A ladder of bounds on the lowest ¹A₁, ³T₂ and ¹T₂ levels of LiH₄⁵⁺ (centred tetrahedron, R = 1 bohr)

Two electrons move in the continuum around fixed nuclei: H(1), H(2), H(3) and H(4) form a regular tetrahedron, at a distance R from Li at its centre, where R = 1. In atomic units Ĥ = h₁ + h₂ + 1/r₁₂, with h = −∇²/2 − 3/r_Li − 1/r_H(1) − 1/r_H(2) − 1/r_H(3) − 1/r_H(4). Energies omit the nuclear repulsion, 4·3/1 + 6·1/1.633 ≈ 15.674. The point group is Td, with Li at (0, 0, 0) and H(1) at (0.58, 0.58, 0.58) and the others placed by symmetry. In each of the sectors ¹A₁ (totally symmetric), ³T₂ (transforming like z) and ¹T₂, the levels are E₀ ≤ E₁ ≤ …, with each multiplet counted once. Enclose E₀.

Bounds are rounded outwards (lower ones and ρ down, upper ones up). Percentage gaps come from the printed numbers.

The simplest bound unites the centres. With the hydrogen-like g_A = −∇²/2 − 7/r_A, h = (3/7)g_Li + (1/7)g_H(1) + (1/7)g_H(2) + (1/7)g_H(3) + (1/7)g_H(4), so dropping the repulsion and filling each g's shells gives at least −49 for singlets (1s²) and −30.625 for triplets (1s 2s). The states of h below −1.85 are counted by the eigenvalues above 1 of its Birman–Schwinger kernel. Expanding that in 1425 Sturmians, with a bound on the rest, shows that eigenvalue number 15 is at most 0.925, so there are only 14: 3×a₁ + 3×t₂ + e. Gaussian orbitals |i⟩ approximate those, and 3×a₁ + 3×t₂ + e more, marked °, allow for correlation. Bounds on their residuals prove h ≥ Σ eᵢ|i⟩⟨i| − 1.85(1 − P), where P projects on all 28. These are the main ones used below, with their radius about the centre of charge, their mean inverse distance from each kind of centre (which shows where they sit) and their e:

orbital | √⟨r²⟩ | ⟨1/r_Li⟩ | ⟨1/r_H(1)⟩ | e
1a₁ | 0.558 | 3.04 | 1.00 | −8.481
1t₂ | 1.16 | 1.09 | 0.93 | −4.415
2a₁ | 1.43 | 1.27 | 0.80 | −3.872
2t₂ | 1.71 | 0.71 | 0.70 | −2.632
3t₂ | 2.4 | 0.59 | 0.51 | −2.172
3a₁ | 2.8 | 0.61 | 0.46 | −2.008
4a₁° | 1.7 | 0.81 | 0.76 | −1.259
4t₂° | 1.7 | 0.94 | 0.78 | −1.173

¹A₁ has 6·7/2 (a₁⊗a₁) + 6·7/2 (t₂⊗t₂) + 2·3/2 (e⊗e) = 45 configurations. ³T₂ has 6·6 (a₁⊗t₂) + 6·5/2 (t₂⊗t₂) + 6·2 (t₂⊗e) = 63 configurations. ¹T₂ has 6·6 (a₁⊗t₂) + 6·7/2 (t₂⊗t₂) + 6·2 (t₂⊗e) = 69 configurations. Without repulsion a configuration has its bare energy, the sum of its e. A state with an electron outside P is only known to lie above −8.481 − 1.85 = −10.331, a ceiling on every bound from these orbitals. Bazley's projection restores part of the repulsion: by Cauchy–Schwarz, 1/r₁₂ is at least the operator that is (Q r₁₂ Q)⁻¹ on a set Q of configurations and 0 elsewhere, so that replacement lowers every level.

Alone in Q, a configuration is lifted by 1/⟨r₁₂⟩, which is less than its true ⟨1/r₁₂⟩, while the others stay at their bare energies. The lowest few are:

sector | configuration | bare | ⟨r₁₂⟩ | bare + 1/⟨r₁₂⟩ | ⟨1/r₁₂⟩
¹A₁ | (1a₁)² | −8.481 − 8.481 = −16.962 | 0.7088 | −15.55 | 1.91
¹A₁ | 1a₁ 2a₁ | −8.481 − 3.872 = −12.353 | 1.387 | −11.63 | 1.10
¹A₁ | 1a₁ 3a₁ | −8.481 − 2.008 = −10.489 | 2.639 | −10.11 | 0.547
¹A₁ | 1a₁ 4a₁° | −8.481 − 1.259 = −9.740 | 1.591 | −9.11 | 0.808
³T₂ | 1a₁ 1t₂ | −8.481 − 4.415 = −12.896 | 1.268 | −12.11 | 0.920
³T₂ | 1a₁ 2t₂ | −8.481 − 2.632 = −11.113 | 1.688 | −10.52 | 0.689
³T₂ | 1a₁ 3t₂ | −8.481 − 2.172 = −10.653 | 2.334 | −10.22 | 0.533
³T₂ | 1a₁ 4t₂° | −8.481 − 1.173 = −9.654 | 1.612 | −9.03 | 0.852
¹T₂ | 1a₁ 1t₂ | −8.481 − 4.415 = −12.896 | 1.114 | −12.00 | 1.15
¹T₂ | 1a₁ 2t₂ | −8.481 − 2.632 = −11.113 | 1.679 | −10.52 | 0.717
¹T₂ | 1a₁ 3t₂ | −8.481 − 2.172 = −10.653 | 2.312 | −10.22 | 0.601
¹T₂ | 1a₁ 4t₂° | −8.481 − 1.173 = −9.654 | 1.596 | −9.03 | 0.944

With Q made of all configurations of the lowest orbitals (26 s in all), each sector's first two levels are bounded as follows:

orbitals | size of Q in ¹A₁ | E₀ ≥ | E₁ ≥ | size of Q in ³T₂ | E₀ ≥ | E₁ ≥ | size of Q in ¹T₂ | E₀ ≥ | E₁ ≥
1 | 1 | −15.552 | −12.353 | 0 | −12.896 | −11.113 | 0 | −12.896 | −11.113
4 | 2 | −15.529 | −12.353 | 1 | −12.108 | −11.113 | 2 | −11.996 | −11.113
5 | 4 | −15.458 | −11.545 | 2 | −12.093 | −11.113 | 3 | −11.996 | −11.113
8 | 6 | −15.457 | −11.544 | 5 | −12.089 | −10.653 | 7 | −11.987 | −10.653
14 | 13 | −15.434 | −11.506 | 15 | −12.065 | −10.518 | 18 | −11.950 | −10.511
20 | 23 | −15.421 | −11.493 | 30 | −12.060 | −10.483 | 34 | −11.934 | −10.473
28 | 45 | −15.293 | −11.386 | 63 | −12.020 | −10.476 | 69 | −11.870 | −10.469

For a normalized ψ of K symmetrized correlated Gaussians, λ = ⟨Ĥ⟩ is an upper bound and r = (Ĥ − λ)ψ is the residual. If λ < ρ ≤ E₁, then (Ĥ − E₀)(Ĥ − ρ) ≥ 0, which gives Temple's E₀ ≥ λ − ‖r‖²/(ρ − λ). Even with half its kinetic energy, h is certified to stay above −13.7. So with T the electrons' kinetic energy and any s > 0, Ĥ + c ≥ (T + s)/2 for c = 27.4 + s/2. Dividing the product by Ĥ + c discounts the residual's short wavelengths, and gives the weighted bound E₀ ≥ λ − μ(ρ + c)/(ρ − λ) for a certified μ ≥ 2⟨r|(T + s)⁻¹|r⟩. Both norms are rounded up far enough to cover the rounding of λ.

¹A₁ has ρ = −11.386, s = 5 and c = 29.9:

K | λ | ‖r‖² | μ | Temple's bound | weighted bound | seconds
1 | −14.421 | 43.0 | 1.38 | −28.6 | −22.840 | 0.3
2 | −15.006 | 37.4 | 0.392 | −25.4 | −17.011 | 0.6
4 | −15.136 | 23.0 | 0.118 | −21.27 | −15.719 | 1.1
8 | −15.178 | 11.9 | 0.0232 | −18.32 | −15.292 | 2.8
16 | −15.1867 | 5.23 | 0.00315 | −16.57 | −15.2021 | 8.2
32 | −15.18785 | 2.44 | 0.000295 | −15.830 | −15.18929 | 25
64 | −15.1879567 | 0.656 | 1.83×10⁻⁵ | −15.361 | −15.1880459 | 94

In the last row ρ − λ = 3.8019567, so the weighted bound subtracts 1.83×10⁻⁵·18.514/3.8019567 ≤ 0.0000892.

³T₂ has ρ = −10.476, s = 5 and c = 29.9:

K | λ | ‖r‖² | μ | Temple's bound | weighted bound | seconds
2 | −11.811 | 23.1 | 0.346 | −29.2 | −16.846 | 0.3
4 | −11.942 | 15.8 | 0.115 | −22.8 | −13.466 | 0.6
8 | −11.992 | 8.94 | 0.0310 | −17.89 | −12.390 | 1.3
16 | −12.0041 | 4.49 | 0.00709 | −14.95 | −12.0943 | 3.4
32 | −12.0069 | 1.75 | 0.000868 | −13.16 | −12.0180 | 10
64 | −12.00724 | 0.768 | 0.000110 | −12.509 | −12.00864 | 33
128 | −12.007284 | 0.350 | 1.60×10⁻⁵ | −12.236 | −12.007487 | 120

In the last row ρ − λ = 1.531284, so the weighted bound subtracts 1.60×10⁻⁵·19.424/1.531284 ≤ 0.000203.

¹T₂ has ρ = −10.469, s = 5 and c = 29.9:

K | λ | ‖r‖² | μ | Temple's bound | weighted bound | seconds
2 | −11.625 | 24.6 | 0.366 | −33.0 | −17.778 | 0.3
4 | −11.765 | 16.8 | 0.122 | −24.8 | −13.595 | 0.6
8 | −11.810 | 11.4 | 0.0441 | −20.32 | −12.450 | 1.3
16 | −11.828 | 5.29 | 0.00804 | −15.73 | −11.943 | 3.9
32 | −11.8312 | 1.97 | 0.00117 | −13.28 | −11.8479 | 11
64 | −11.83167 | 1.07 | 0.000151 | −12.617 | −11.83383 | 32
128 | −11.831722 | 0.324 | 2.53×10⁻⁵ | −12.070 | −11.832083 | 120

In the last row ρ − λ = 1.362722, so the weighted bound subtracts 2.53×10⁻⁵·19.431/1.362722 ≤ 0.000361.

Here are the lower bounds together. In brackets is each one's gap to the best upper bound, relative to the ionization energy (the ion's ground energy, from a separate trial function, less this level's upper bound: −8.480 + 15.187 = 6.707 for ¹A₁, −8.480 + 12.007 = 3.527 for ³T₂, −8.480 + 11.831 = 3.351 for ¹T₂).

method | ¹A₁ | ³T₂ | ¹T₂
united centres | −49 (504%) | −30.625 (528%) | −49 (1109%)
bare | −16.962 (26%) | −12.896 (25%) | −12.896 (32%)
Bazley, one configuration | −15.552 (5.4%) | −12.108 (2.9%) | −11.999 (5.0%)
Bazley, 28 orbitals | −15.293 (1.6%) | −12.020 (0.36%) | −11.870 (1.1%)
Temple | −15.361 (2.6%) | −12.236 (6.5%) | −12.070 (7.1%)
weighted | −15.1880459 (0.0013%) | −12.007487 (0.0058%) | −11.832083 (0.011%)
E₀ ∈ | [−15.1880459, −15.1879567] | [−12.007487, −12.007284] | [−11.832083, −11.831722]

³T₂ − ¹A₁ is in [3.1804697, 3.1807619], and the first row whose bound on ³T₂ proves that order is "bare". ¹T₂ − ¹A₁ is in [3.3558737, 3.3563239], and the first row whose bound on ¹T₂ proves that order is "bare". Adding at least 15.674 for the centres puts ¹A₁ above 0.485, at least 7.707 above separated ground-state Li⁺ + H⁺ + H⁺ + H⁺ + H⁺ (at most −(3 − 5/16)² ≤ −7.222, by a screened 1s² trial function). Adding at least 15.674 for the centres puts ³T₂ above 3.666, at least 8.666 above separated ground-state Li²⁺ + H + H⁺ + H⁺ + H⁺ (−9/2 − 1/2 = −5). The lowest triplet is ³T₂, as the same methods give ³A₁ ≥ −11.590, ³E ≥ −10.359 and at least −10.331 in every other sector. The last trial functions have these means, which are not bounds (Σ runs over the electrons, and equivalent centres are averaged):

state | kinetic energy | r₁₂ | 1/r₁₂ | Σ1/r_Li | Σ1/r_H(1)
¹A₁ | 7.753 | 0.810 | 1.641 | 5.535 | 1.994
³T₂ | 6.670 | 1.36 | 0.855 | 3.983 | 1.896
¹T₂ | 6.702 | 1.28 | 0.979 | 4.004 | 1.875